Spin conditions in density-matrix bounds: NSO⁻ with N–S at 2.2 Å, (6e, 6o)

The model geometry is Cs, with these bond lengths in Å: N–S 1.49; S–O 1.52. Angle: O–S–N 123°. From there N–S is set to 2.2 Å, the pieces moving rigidly. H is the Coulomb Hamiltonian of 6 electrons in the 6 natural orbitals of a CASSCF/cc-pVDZ solution, averaged equally over ³A′ and ¹A′, with 13 inner orbitals (11 a′, 2 a″) kept full. This finite model is defined by its integrals in double precision, and its lower bounds say nothing about the continuum.

Orbitals (Cs labels; main atomic weights):
1 (a′): σ(S–O); O 2p 60%, S 3p 34%
2 (a′): σ(N–S); S 3p 49%, N 2p 38%
3 (a″): mixed π; N 2p 43%, S 3p 30%
4 (a″): π*(N–S, S–O); N 2p 56%, S 3p 26%
5 (a′): σ*(N–S); N 2p 59%, S 3p 27%
6 (a′): σ*(S–O); S 3p 47%, O 2p 23%, non-valence 13%

The determinant Φ with occupations |221100⟩ and unpaired spins up lies at −526.6370 hartree. E is H's lowest triplet eigenvalue, in millihartree (mEh) from there, and −E will be called the correlation energy. How much does each way of imposing the spin tighten the lower bound, and can the bounds order the triplet and the singlet of this H?

Energy bounds are rounded outwards (lower ones down, upper ones up). The gaps and percentages that follow come from the printed numbers.

⟨H⟩ is linear in the one- and two-electron density matrices (the moments), so its minimum under conditions that every state obeys is a lower bound, here certified in interval arithmetic. The minimizing moments are called the optimum. With annihilators a, occupations n = a†a and their total N, ⟨B†B⟩ ≥ 0 for any linear combination B of monomials aa (D), a†a† (Q) or a†a (G). For aaa (T1) or a†aa (T2), the three-electron terms cancel in ⟨B†B + BB†⟩ ≥ 0. T2′ is ⟨B†B + CC†⟩ ≥ 0, where C is of type a†aa and B adds single annihilators to it.

Full CI (93 ³A′ functions) gives a state Ψ with the leading weights |221100⟩ 0.911, |201120⟩ 0.054, |212010⟩ 0.016, |021102⟩ 0.0072, |210210⟩ 0.0072, |021111⟩ 0.0014 and occupations 1.981, 1.865, 1.009, 0.991, 0.137, 0.018. Ψ proves E ≤ −58.309 and is numerically exact, so a lower bound's gap to that is its own slack. The lowest singlet (¹A′, led by |222000⟩ 0.719, |220200⟩ 0.182) is at most −82.380, the lowest quintet (⁵A′, led by |211110⟩ 0.989, |011112⟩ 0.0080) is at most 58.3 and the lowest septet (⁷A′, led by |111111⟩ 1.00) is at most 808.0.

With only ⟨X(N − 6)⟩ = 0, for X = 1 or a†a, every spin is admitted, so the singlet caps the bound at −82.380. ⟨X(S_z − 1)⟩ = 0 admits every S ≥ 1. ⟨S²⟩ = 2 on spin-averaged moments admits mixtures, such as 2/3 singlet and 1/3 quintet (2/3×0 + 1/3×6 = 2). Those trial states give 2/3×(−82.380) + 1/3×58.3 ≈ −35.5, which is above E, so this mixture does no harm. One can also fix ⟨S²⟩ together with any S_z of the triplet. In the top component, S_z = 1, which is Ψ's and has 4 ↑ and 2 ↓ electrons, ⟨S₋S₊⟩ = 2 − 1×2 = 0, so ⟨XS₊⟩ = 0 as well.

Lower bounds on E, with gaps over the correlation energy:
imposed | moments | DQG | DQG+T1 | DQG+T1+T2′ | seconds | ⟨S²⟩ at DQG
no spin | 204 | −93.6 (61%) | −88.6 (52%) | −84.6 (45%) | 0.05/0.08/0.5 | 0.03
S², averaged | 204 | −70.82 (21%) | −60.53 (3.8%) | −58.806 (0.85%) | 0.06/0.1/0.5 | 2.00
S_z = 1 alone | 500 | −58.786 (0.82%) | −58.366 (0.098%) | −58.312 (0.0051%) | 0.2/0.4/2.8 | 2.00
S², S_z = 0 | 500 | −70.73 (21%) | −60.46 (3.7%) | −58.730 (0.72%) | 0.2/0.4/2.6 | 2.00
S², S_z = 1, S₊ | 500 | −58.771 (0.79%) | −58.364 (0.094%) | −58.312 (0.0051%) | 0.3/0.5/2.5 | 2.00

The top component closes 96% of the averaged DQG gap. In a true triplet, the projection theorem gives that component's n↑, n↓ = n/2 ± 1/2 ⟨s·S⟩ for an orbital with occupation n and spin s. At the DQG optima (uncertified):
orbital | n↑, n↓ in Ψ | top component | averaged n | averaged ⟨s·S⟩ | implied n↑, n↓
1 | 0.990, 0.990 | 0.990, 0.990 | 1.977 | 0.013 | 0.995, 0.982
2 | 0.945, 0.920 | 0.945, 0.919 | 1.799 | 0.077 | 0.938, 0.861
3 | 0.993, 0.017 | 0.992, 0.018 | 1.130 | 0.911 | 1.021, 0.110
4 | 0.983, 0.008 | 0.982, 0.008 | 0.874 | 0.914 | 0.894, −0.020
5 | 0.080, 0.057 | 0.081, 0.056 | 0.198 | 0.074 | 0.136, 0.062
6 | 0.009, 0.009 | 0.010, 0.009 | 0.022 | 0.011 | 0.017, 0.006
No triplet has n₃↑ = 1.021 or n₄↓ = −0.020.

Even in the top component, the DQG optimum violates T1, for example on orbitals 1 [σ(S–O)], 3 [mixed π] and 4 [π*(N–S, S–O)]. For B = a₄↑a₃↓a₁↓ (braces are anticommutators), {B†, B} = n₁↓n₃↓n₄↑ + (1−n₁↓)(1−n₃↓)(1−n₄↑) = 1 − n₁↓ − n₃↓ − n₄↑ + n₁↓n₃↓ + n₁↓n₄↑ + n₃↓n₄↑ has the rounded mean 0.0000 in Ψ, but −0.0011 in that optimum. Alone, this inequality gives E ≥ −58.765, closing 1.3% of the gap.

There too, the DQG optimum violates T2, for example on orbitals 3 [mixed π], 4 [π*(N–S, S–O)] and 6 [σ*(S–O)]. For B = a†₆↓a₄↑a₃↓, {B†, B} = n₃↓n₄↑(1−n₆↓) + (1−n₃↓)(1−n₄↑)n₆↓ = n₆↓ + n₃↓n₄↑ − n₃↓n₆↓ − n₄↑n₆↓ has the mean 0.0001 in Ψ, but −0.0009 in that optimum. Alone, this inequality gives E ≥ −58.765, closing 1.3% of the gap.

With averaged moments, the DQG optimum violates T1, for example on orbitals 2 [σ(N–S)], 3 [mixed π] and 5 [σ*(N–S)]. For B = a₅↑a₃↓a₂↑, {B†, B} = n₂↑n₃↓n₅↑ + (1−n₂↑)(1−n₃↓)(1−n₅↑) = 1 − n₂↑ − n₃↓ − n₅↑ + n₂↑n₃↓ + n₂↑n₅↑ + n₃↓n₅↑ has the mean 0.009 in the averaged Ψ, but −0.019 in that optimum.

The singlet is bounded with averaged moments and ⟨S²⟩ = 0. With the top component's bounds and the two trial energies, that encloses its height above the triplet.
conditions | singlet ≥ | at least | at most
DQG | −93.22 | −93.22 − (−58.309) = −34.911 | −82.380 − (−58.771) = −23.609
DQG+T1 | −88.39 | −88.39 − (−58.309) = −30.081 | −82.380 − (−58.364) = −24.016
DQG+T1+T2′ | −84.52 | −84.52 − (−58.309) = −26.211 | −82.380 − (−58.312) = −24.068
DQG proves that the singlet is the lower of the two in these orbitals, and the last rung pins the splitting to a width of 2.143, or 8.9% of the trial energies' difference.